A wire network of four cells at flux 1/12 per square

· 1 · ·
2 1 1 3
2 4 4 4

Equal digits mark the unit squares of one cell, and thin wires follow the cells' outlines. With f = 1/12 flux quanta per square, bound the lowest eigenvalue λ of (−i d/ds − a)², where a is the vector potential along a wire and junctions are Kirchhoff. In a superconductor, λ sets the Little–Parks shift of Tc.

Bounds are rounded outwards (lower ones down, upper ones up). Percentages come from the printed bounds.

From the picture's lower left corner, the junctions are at A(1, 2), B(3, 2), C(1, 1), D(3, 1), E(4, 1), F(1, 0). A ring of length P whose flux is δ from an integer costs at least (2πδ/P)². Share out each wire's kinetic energy among rings:

cells enclosed | wires | P | flux | level | share | share×level ≥
1, 4 | AB AC BD CF DE EF | 12 | 1/2 | π²/144 | 1/2 | 0.0342
1, 2, 3 | AB AF BE CD CF DE | 14 | 1/2 | π²/196 | 1/2 | 0.0251
2, 3, 4 | AC AF BD BE CD EF | 14 | 1/2 | π²/196 | 1/2 | 0.0251

No wire's shares may exceed 1 in all, and each wire collects share×level from every ring through it. The phase θ is for later.

wire | cells beside it | ℓ | θ = 2πf∫x dy | share used | cost per probability
AB | 1 | 4 | −π/6 | 1 | 0.0342 + 0.0251 = 0.0593
AC | 1, 2 | 1 | −π/6 | 1 | 0.0342 + 0.0251 = 0.0593
AF | 2 | 4 | 0 | 1 | 0.0251 + 0.0251 = 0.0502
BD | 1, 3 | 1 | −π/2 | 1 | 0.0342 + 0.0251 = 0.0593
BE | 3 | 2 | −2π/3 | 1 | 0.0251 + 0.0251 = 0.0502
CD | 1, 4 | 2 | 0 | 1 | 0.0251 + 0.0251 = 0.0502
CF | 2, 4 | 1 | −π/6 | 1 | 0.0342 + 0.0251 = 0.0593
DE | 3, 4 | 1 | 0 | 1 | 0.0342 + 0.0251 = 0.0593
EF | 4 | 4 | −2π/3 | 1 | 0.0342 + 0.0251 = 0.0593

The cheapest wire bounds the whole, so λ ≥ 0.0502, set by AF, BE and CD. From above, London's trial state has constant modulus. If its phase winds (0, 0, 0, 0) times around the cells, its loop currents 2πj obey Kirchhoff's equations, with lengths as resistances and winding − flux as the source:

8j₁ − j₂ − j₃ − 2j₄ = −1/4
−j₁ + 6j₂ − j₄ = −1/6
−j₁ + 4j₃ − j₄ = −1/12
−2j₁ − j₂ − j₃ + 8j₄ = −1/4

Thus j = (−43, −35, −37, −43)/744, and Σj×(right side) = 365/8928. Times 4π², over the total length 20, this gives λ ≤ 0.08070. The windings (0, 0, 0, 1) give the next-lowest value, 0.1423.

Solving on each wire gives an exact count. The levels below k² number Σ⌊kℓ/π⌋ plus the negative pivots of the Hermitian matrix with diagonal Σ cot kℓ and off-diagonals −Σexp(iθ)/sin kℓ.

Here every kℓ is below π, so only the pivots count.

k | pivots, A to F | count
0.2775 | 4.50, 5.34, 5.52, 5.42, 0.658, 0.0026 | 0
0.2776 | 4.50, 5.34, 5.52, 5.42, 0.656, −0.0012 | 1

The count gives 0.077006 ≤ λ ≤ 0.077062. The rings reach 65% of that upper bound, and London's exceeds it by 4.7%.

The three methods at this and other fields:

flux f | rings' bound, best shares | λ | London's bound | windings
1/16 | 0.0283 | 0.0443 to 0.0444 | 0.0454 | (0, 0, 0, 0)
1/12 | 0.0503 | 0.077006 to 0.077062 | 0.0807 | (0, 0, 0, 0)
1/8 | 0.0433 | 0.0978 to 0.0979 | 0.130 | (0, 0, 0, 1)
3/16 | 0.0598 | 0.131 to 0.132 | 0.146 | (1, 0, 0, 1)
1/4 | 0.0503 | 0.104 to 0.105 | 0.122 | (1, 0, 0, 1)
3/8 | 0.0451 | 0.0833 to 0.0834 | 0.114 | (1, 1, 0, 1)
1/2 | 0.0685 | 0.0823 to 0.0824 | 0.231 | (2, 1, 0, 2)